Free energy of the spin-½ anisotropic XY antiferromagnet in a field on the bilayer trellis lattice at T = 5

The infinite bilayer trellis lattice has sites A, B, C and D in each cell (x,y). The bonds are A–A(1,0), A–B, A–C, A–C(−1,0), A–C(0,−1), B–B(1,0), B–D, B–D(−1,0), B–D(0,−1), C–C(1,0), C–D, D–D(1,0) and their translates, where a bare letter means cell 0. Each site has Pauli matrices X, Y, Z, and H is the sum of 2 XᵢXⱼ + YᵢYⱼ over bonds and −Zᵢ over sites. Bound f = −T ln tr e^(−H/T) per site.

Bounds are rounded outwards (lower ones down, upper ones up). Gaps and their scale Δ come from the printed numbers, and Δ is rounded up.

Cover the lattice with copies of a tile of N sites. The product of their Gibbs states gives Nf ≤ −T ln tr e^(−H_tile/T) + ⟨cut bonds⟩ (Gibbs–Bogoliubov).

The tile 1 = A, 2 = B, 3 = C, 4 = D has these levels.
even number of ↓: the characteristic polynomial has the factor E⁴ − 96E² + 1152, and the levels are −9.052, −3.750, 0 (×4), 3.750, 9.052
odd number of ↓: −6 − 2√2, −6 + 2√2, −2 (×2), 2 (×2), 6 − 2√2, 6 + 2√2
With them unrounded, the trace is e^(1.81) + e^(1.77) + e^(0.75) + e^(0.63) + 2e^(2/5) + … ≈ 25.623, and the cut bonds average zero, so f ≤ −4.0543.

These are the bounds from the most compact tiles found, with times that leave out that search.
N | bonds kept | f ≤ | time
4 | 4 of 12 | −4.0543 | 0.01 s
8 | 14 of 24 | −4.2751 | 0.03 s

Now order the sites by y, then x, then letter. Give each a shield, a few earlier sites, and let h be its bonds to earlier sites plus its field. By strong subadditivity, f is at least the mean over sites of ⟨h⟩ − T[S(site and shield) − S(shield)]. Each term alone is at least −T ln λmax(R), where R is e^(−h/T) traced over the site.
A has the earlier neighbours C(−1,0), A(−1,0), C(0,−1), and R has eigenvalues 2.236 (×2), 2.258 (×2), 2.472, 2.525, 3.848, 3.8571. Its shield then grows by D(−1,0).
B has the earlier neighbours A, D(−1,0), B(−1,0), D(0,−1), and R spans 2.040 to 5.5146.
C has the earlier neighbours A, C(−1,0), and R has eigenvalues 2.040, 2.211, 2.729, 2.9005. Its shield then grows by B, C(1,−1).
D has the earlier neighbours C, B, D(−1,0), and R has eigenvalues 2.236 (×2), 2.258 (×2), 2.472, 2.525, 3.848, 3.8571. Its shield then grows by D(1,−1).
So −(5/4) ln(3.8571 × 5.5146 × 2.9005 × 3.8571) gives f ≥ −6.85. The Markov entropy decomposition instead minimizes that mean over density matrices that agree wherever their images under H's symmetries overlap, with shields grown to k sites. Its gap to the best tiling's f ≤ −4.2751 is given relative to Δ = 1.74, the most that the best lower bound lets f lie below −T ln 2.
k | unknown averages | f ≥ | gap/Δ | time
2 | 262 | −5.2303 | 55% | 0.9 s
3 | 282 | −5.2242 | 55% | 0.6 s
4 | 726 | −5.2005 | 53% | 2 s

These are some uncertified averages in the density matrices that attain those bounds.
average | k = 2 | k = 3 | k = 4
⟨XX⟩ on A, A(1,0) | −0.550 | −0.536 | −0.548
⟨YY⟩ on A, A(1,0) | −0.126 | −0.133 | −0.137
⟨XX⟩ on A, B | −0.599 | −0.598 | −0.600
⟨YY⟩ on A, B | −0.153 | −0.153 | −0.153
⟨XX⟩ on A, C | −0.112 | −0.117 | −0.108
⟨YY⟩ on A, C | −0.115 | −0.107 | −0.082
⟨XX⟩ on A, C(0,−1) | −0.599 | −0.597 | −0.596
⟨YY⟩ on A, C(0,−1) | −0.153 | −0.156 | −0.145
⟨Z⟩ on A | 0.119 | 0.120 | 0.120

With translations as the only lattice symmetry, k = 2 gives −5.3236. For comparison, the high-temperature series −T ln 2 − 8T⁻¹ + 9T⁻² − (185/12)T⁻³ is no bound. It is set beside the bounds on f here.
T | k = 2 ≥ | tiles ≤ | series
20 | −14.417 | −14.095 | −14.242
10 | −7.953 | −7.375 | −7.657
5 | −5.231 | −4.275 | −4.829
5/2 | −4.437 | −3.101 | −4.480
5/4 | −4.362 | −2.834 | −9.400